Magnetization steps of spins 1 on a 15-site fragment of the simple cubic lattice

All 15 sites have spin s = 1. H = Σ J Sᵢ·Sⱼ over 22 bonds:
J = 1 on 1–2, 1–7, 2–3, 2–8, 3–9, 4–5, 4–7, 5–6, 5–8, 6–9, 7–8, 7–10, 7–13, 8–9, 8–11, 8–14, 9–12, 9–15, 10–11, 11–12, 13–14, 14–15
Bound the lowest energy E(S) of each total spin. With M the total Sᶻ, which M are provably the ground state's in H − hM?

Bounds on E(S) are rounded outwards (lower ones down, upper ones up). Gaps, steps and percentages come from the printed numbers.

The polarized state has E(15) = 22×1 = 22. A magnon Σ uᵢS⁻ᵢ lowers this by ε if εuᵢ = Σⱼ J sⱼ(uᵢ − uⱼ). Here Σⱼ J sⱼ is 2 on {1,3,4,6,10,12,13,15}, 3 on {2,5,11,14}, 5 on {7,9} and 6 on {8}, which leads to ε(ε − 1)⁴(ε − 2)³(ε − 3)(ε − 4)³(ε − 5)(ε − 6)(ε − 8) = 0. The largest ε is 8. With each spin split into 2s spins 1/2, magnons are bosons whose hard cores and SᶻSᶻ repulsion (J > 0) only raise the energy, so E(15 − k) ≥ 22 − 8k, and ε is the saturation field. A mode with this ε has u = 8 on {8}, 1 on {1,3,4,6,10,12,13,15}, −2 on {2,5,11,14} and −4 on {7,9}.

For S = 6, split H − (16/7)M into solvable pieces and their symmetry images, whose minima add up to a lower bound. S(A) sums the spins on the sites A, and a ⊗ b → c gives the sizes of two spins and of their sum. M′ is a piece's own M:
  (2/7) S₁·S₂ − (2/7)M′ is least at 1 ⊗ 1 → 0: (2/7)×(−2) − (2/7)×0 = −4/7; likewise S₂·S₃, S₄·S₅, S₅·S₆, S₁₀·S₁₁, S₁₁·S₁₂, S₁₃·S₁₄ and S₁₄·S₁₅
  (4/7) S₂·S(1,3) − (8/7)M′ is least at 1 ⊗ 2 → 1: (4/7)×(−3) − (8/7)×1 = −20/7; likewise S₅·S(4,6), S₁₁·S(10,12) and S₁₄·S(13,15)
  (2/21) S₇·S(1,4) − (4/21)M′ is least at 1 ⊗ 2 → 1: (2/21)×(−3) − (4/21)×1 = −10/21 [12 images]
  (1/2) S₇·S(1,4,10,13) is least at 1 ⊗ 4 → 3: (1/2)×(−5) = −5/2; likewise S₉·S(3,6,12,15)
  (1/14) S₇·S(1,4,8,10,13) is least at 1 ⊗ 5 → 4: (1/14)×(−6) = −3/7; likewise S₉·S(3,6,8,12,15)
  (5/14) S₈·S(2,5,7,11,14) is least at 1 ⊗ 5 → 4: (5/14)×(−6) = −15/7; likewise S₈·S(2,5,9,11,14)
  (1/7) S(1,8)·S(2,7) − (2/7)M′ is least at 2 ⊗ 2 → 1: (1/7)×(−5) − (2/7)×1 = −1 [8 images]
Bonds in several pieces get their full J: 4/7 + 2/7 + 1/7 = 1 on 1–2; 1/2 + 1/7 + 3×2/21 + 1/14 = 1 on 1–7; 2×5/14 + 2×1/7 = 1 on 2–8; 5/14 + 4×1/7 + 1/14 = 1 on 7–8 (and bonds equivalent by symmetry). The pieces' fields total 8/7 + 2×2/7 + 3×4/21 = 16/7 on 1, 3, 4, 6, 10, 12, 13, 15; 8/7 + 4×2/7 = 16/7 on 2, 5, 11, 14; 4×2/7 + 6×4/21 = 16/7 on 7, 9; 8×2/7 = 16/7 on 8. The sum is −8×4/7 − 4×20/7 − 12×10/21 − 2×5/2 − 2×3/7 − 2×15/7 − 8×1 = −279/7, so at M = S, E(S) ≥ −279/7 + (16/7)S.

A moment bound minimizes ⟨H⟩ requiring only ⟨O†O⟩ ≥ 0 for spin polynomials O of a given degree (at degree 3, scalars and vectors on connected sites), and that S² acts as S(S+1) in the moments used. From degree 2 it also uses two facts about a sector's lowest state: ⟨[H, Sᵢ·Sⱼ×Sₖ]⟩ = 0, and ⟨[O, [H, O]]⟩ ≥ 0 for O = Σ c Sᵢ·Sⱼ. At S = 6 the sizes are 13 (<0.1 s), 280 (0.3 s) and 1005 (2 s) moments. Certified bounds on E(S), with the pieces retuned for each S:
S | multiplets | magnons ≥ | pieces ≥ | degree 1 ≥ | degree 2 ≥ | degree 3 ≥ | trial ≤
14 | 14 | 14.000 | 14.000 | −9.977 | 13.884 | 13.999 | 14.000
13 | 105 | 6.000 | 6.500 | −15.273 | 6.924 | 7.158 | 7.169
12 | 545 | −2.000 | −0.334 | −20.064 | 1.062 | 1.401 | 1.443
11 | 2170 | −10.000 | −6.417 | −24.391 | −4.070 | −3.680 | −3.617
10 | 6993 | −18.000 | −11.750 | −28.287 | −8.551 | −8.135 | −8.046
9 | 18,837 | −26.000 | −16.250 | −31.776 | −12.454 | −12.039 | −11.928
8 | 43,290 | −34.000 | −20.546 | −34.878 | −15.870 | −15.473 | −15.344
7 | 85,995 | −42.000 | −23.667 | −37.608 | −18.853 | −18.489 | −18.353
6 | 148,785 | −50.000 | −26.143 | −39.978 | −21.435 | −21.114 | −20.980
5 | 224,796 | −58.000 | −28.000 | −41.995 | −23.634 | −23.366 | −23.245
4 | 295,659 | −66.000 | −28.000 | −43.667 | −25.454 | −25.253 | −25.157
3 | 334,425 | −74.000 | −28.000 | −42.485 | −26.823 | −26.736 | −26.715
2 | 315,420 | −82.000 | −28.000 | −40.498 | −25.621 | −25.437 | −25.242
1 | 227,475 | −90.000 | −28.000 | −38.453 | −24.407 | −24.123 | −23.844
0 | 83,097 | −98.000 | −28.000 | −35.631 | −23.237 | −22.817 | −22.441

Relative to the spectrum's width, about 22 + 26.715 = 48.715, the worst gaps to the trial energies are 155% for magnons (at S = 0), 11% for pieces (at S = 0), 49% for degree 1 (at S = 14), 1.6% for degree 2 (at S = 0) and 0.77% for degree 3 (at S = 0).

M = S is lowest wherever its trial energy − hS is below the lower bound − hS′ of every other spin S′. That proves these steps below saturation:
  M = 3 between h = 0 and −25.253 + 26.715 = 1.462
  M = 4 between h = −25.157 + 26.736 = 1.579 and −23.366 + 25.157 = 1.791
  M = 5 between h = −23.245 + 25.253 = 2.008 and −21.114 + 23.245 = 2.131
  M = 6 between h = −20.98 + 23.366 = 2.386 and −18.489 + 20.98 = 2.491
  M = 7 between h = −18.353 + 21.114 = 2.761 and −15.473 + 18.353 = 2.88
  M = 8 between h = −15.344 + 18.489 = 3.145 and −12.039 + 15.344 = 3.305
  M = 9 between h = −11.928 + 15.473 = 3.545 and −8.135 + 11.928 = 3.793
  M = 10 between h = −8.046 + 12.039 = 3.993 and −3.68 + 8.046 = 4.366
  M = 11 between h = −3.617 + 8.135 = 4.518 and 1.401 + 3.617 = 5.018
  M = 12 between h = 1.443 + 3.68 = 5.123 and 7.158 − 1.443 = 5.715
  M = 13 between h = 7.169 − 1.401 = 5.768 and 14 − 7.169 = 6.831
  M = 14 between h = 14 − 7.158 = 6.842 and 22 − 14 = 8
The widest of these, at 1/5 of the full M, spans 18% of the saturation field. With the upper and lower bounds swapped, the same test shows that S = 0, 1 and 2 are never lowest at any h ≥ 0. The graph is bipartite, so Lieb–Mattis gives S = 3 at h = 0 without any numerics.